Ground-state phase diagram of the Ising model on the stuffed kagome lattice

The infinite stuffed kagome lattice consists of the integer points (x, y), of type A where x and y are both even and B elsewhere, with metric R² = x² + xy + y². Each site has a spin σ = ±1, and H = Σ J σᵢσⱼ + Σ Y σᵢσⱼσₖσₗ, counting each pair once, with couplings labelled by symmetry class. Y acts on every image of the rhombus (0,0), (1,0), (−1,1), (0,1) (3/2 per site).

class | R² | example | pairs per site
1 | 1 | (0,0) to (1,0), A–B | 3/2
1′ | 1 | (1,0) to (0,1), B–B | 3/2
2′ | 3 | (−1,0) to (0,1), B–B | 3/2

Bound the ground-state energy per site, E₀, for all real J₁, J₁′, J₂′ and Y.

With spatial averages C = ⟨σᵢσⱼ⟩ and U = ⟨σᵢσⱼσₖσₗ⟩, the energy per site is E = (3/2)J₁C₁ + (3/2)J₁′C₁′ + (3/2)J₂′C₂′ + (3/2)YU. An inequality that holds in every state of a small cluster can be averaged over all the cluster's symmetry images. That makes it a linear constraint on these moments in any configuration, periodic or not. Below, a, b, c, … are the values on a cluster's sites, in order, and brackets give the classes of their pairs.

On the equilateral triangle a (1,−1), b (−1,0), c (0,1) [all pairs in class 2′], ⟨(a+b+c)²⟩ = 3 + 6C₂′ ≥ 1, as the sum is odd, so L₁ = 1 + 3C₂′ ≥ 0.
On the equilateral triangle a (1,0), b (0,1), c (1,1) [all pairs in class 1′], (a+b+c)² ≥ 1 gives L₂ = 1 + 3C₁′ ≥ 0.
On the rhombus a (0,0), b (1,0), c (−1,1), d (0,1), add these lines, whose means follow the arrows:
  −ad → −C₁
  −bc → −C₂′
  abcd → U
Over 2⁴ states the least sum is −1, so L₃ = 1 − C₁ − C₂′ + U ≥ 0.
On the sites of L₃, add:
  ad → C₁
  −bc → −C₂′
  −abcd → −U
Over 2⁴ states the least sum is −1, so L₄ = 1 + C₁ − C₂′ − U ≥ 0.
On the rhombus a (0,0), b (1,0), c (−1,1), d (0,1) [ab, ac, ad in class 1; bd, cd in 1′; bc in 2′; abcd in U], ⟨(1−a)(1+b)(1+c)(1−d) + (1+a)(1−b)(1−c)(1+d)⟩ = 2 − 2C₁ − 4C₁′ + 2C₂′ + 2U, so L₅ = 1 − C₁ − 2C₁′ + C₂′ + U ≥ 0.
On the sites of L₅, ⟨(1−a)(1−b)(1−c)(1+d) + (1+a)(1+b)(1+c)(1−d)⟩ = 2 + 2C₁ − 4C₁′ + 2C₂′ − 2U, so L₆ = 1 + C₁ − 2C₁′ + C₂′ − U ≥ 0.
On the sites of L₅, ⟨(1−a)(1+b)(1+c)(1+d) + (1+a)(1−b)(1−c)(1−d)⟩ = 2 − 6C₁ + 4C₁′ + 2C₂′ − 2U, so L₇ = 1 − 3C₁ + 2C₁′ + C₂′ − U ≥ 0.
On the sites of L₅, ⟨(1−a)(1−b)(1−c)(1−d) + (1+a)(1+b)(1+c)(1+d)⟩ = 2 + 6C₁ + 4C₁′ + 2C₂′ + 2U, so L₈ = 1 + 3C₁ + 2C₁′ + C₂′ + U ≥ 0.

These enclose a polytope with 8 vertices. As E is linear, its least value at a vertex bounds E₀ from below.

vertex | k with Lₖ = 0 | C₁ | C₁′ | C₂′ | U | E
I | 3, 4, 5, 6, 7 | 1 | 1 | 1 | 1 | (3J₁ + 3J₁′ + 3J₂′ + 3Y)/2
II | 1, 2, 3, 5, 7, 8 | 1/3 | −1/3 | −1/3 | −1 | (J₁ − J₁′ − J₂′ − 3Y)/2
III | 1, 2, 4, 6, 7, 8 | −1/3 | −1/3 | −1/3 | 1 | (3Y − J₁ − J₁′ − J₂′)/2
IV | 3, 4, 5, 6, 8 | −1 | 1 | 1 | −1 | (3J₁′ + 3J₂′ − 3J₁ − 3Y)/2
V | 1, 5, 6, 7 | 1/3 | 1/3 | −1/3 | 1/3 | (J₁ + J₁′ − J₂′ + Y)/2
VI | 1, 5, 6, 8 | −1/3 | 1/3 | −1/3 | −1/3 | (J₁′ − J₁ − J₂′ − Y)/2
VII | 2, 3, 4, 7 | 1/3 | −1/3 | 1 | 1/3 | (J₁ − J₁′ + 3J₂′ + Y)/2
VIII | 2, 3, 4, 8 | −1/3 | −1/3 | 1 | −1/3 | (3J₂′ − J₁ − J₁′ − Y)/2

Periodic structures realize these:
I: σ = +1 everywhere.
II: σ = +1 only at (1,0), with periods (2,0), (0,2) (4-site cell).
III: σ = −1 only where y ≡ 0 mod 2 (4-site cell).
IV: σ = −1 on type A and σ = +1 on type B.
V: σ = −1 only where y ≡ 0, 3 mod 4 (8-site cell).
VI: σ = −1 only at (0,0), (0,1), (1,1), (1,2), with periods (2,0), (−2,4) (8-site cell).
VII: σ = +1 only at (0,0), (1,0), (2,1), (1,3), with periods (2,2), (−2,4) (12-site √3×√3 cell).
VIII: σ = +1 only where x − y ≡ 0 mod 3 (12-site √3×√3 cell).

As all 8 are realized, the bound is always exact. A realized vertex is a ground state wherever no adjacent vertex (in brackets) is lower, for example:
VI: J₁ ≥ J₁′ + Y (II), 2Y ≥ J₁′ (III), J₁′ + 2J₂′ ≥ J₁ + Y (IV), J₁ + Y ≥ 0 (V).
VII: J₁ + 2J₁′ + Y ≥ 0 (I), J₂′ + Y ≤ 0 (II), Y ≥ J₁ + 2J₂′ (III), J₁ + Y ≤ 0 (VIII).
VIII: J₁ ≥ 2J₂′ + Y (II), Y ≥ J₂′ (III), 2J₁′ ≥ J₁ + Y (IV), J₁ + Y ≥ 0 (VII).

The last table starts from the box in which each moment has its own range, and admits the Lₖ by cluster size. It counts the region's vertices and those that a structure realizes. The searches whose results were kept took 0.7 s.

inequalities | vertices | realized | relative volume
none | 16 | 2 | 20.3
up to 3 sites | 16 | 2 | 9.00
up to 4 sites | 8 | 8 | 1.00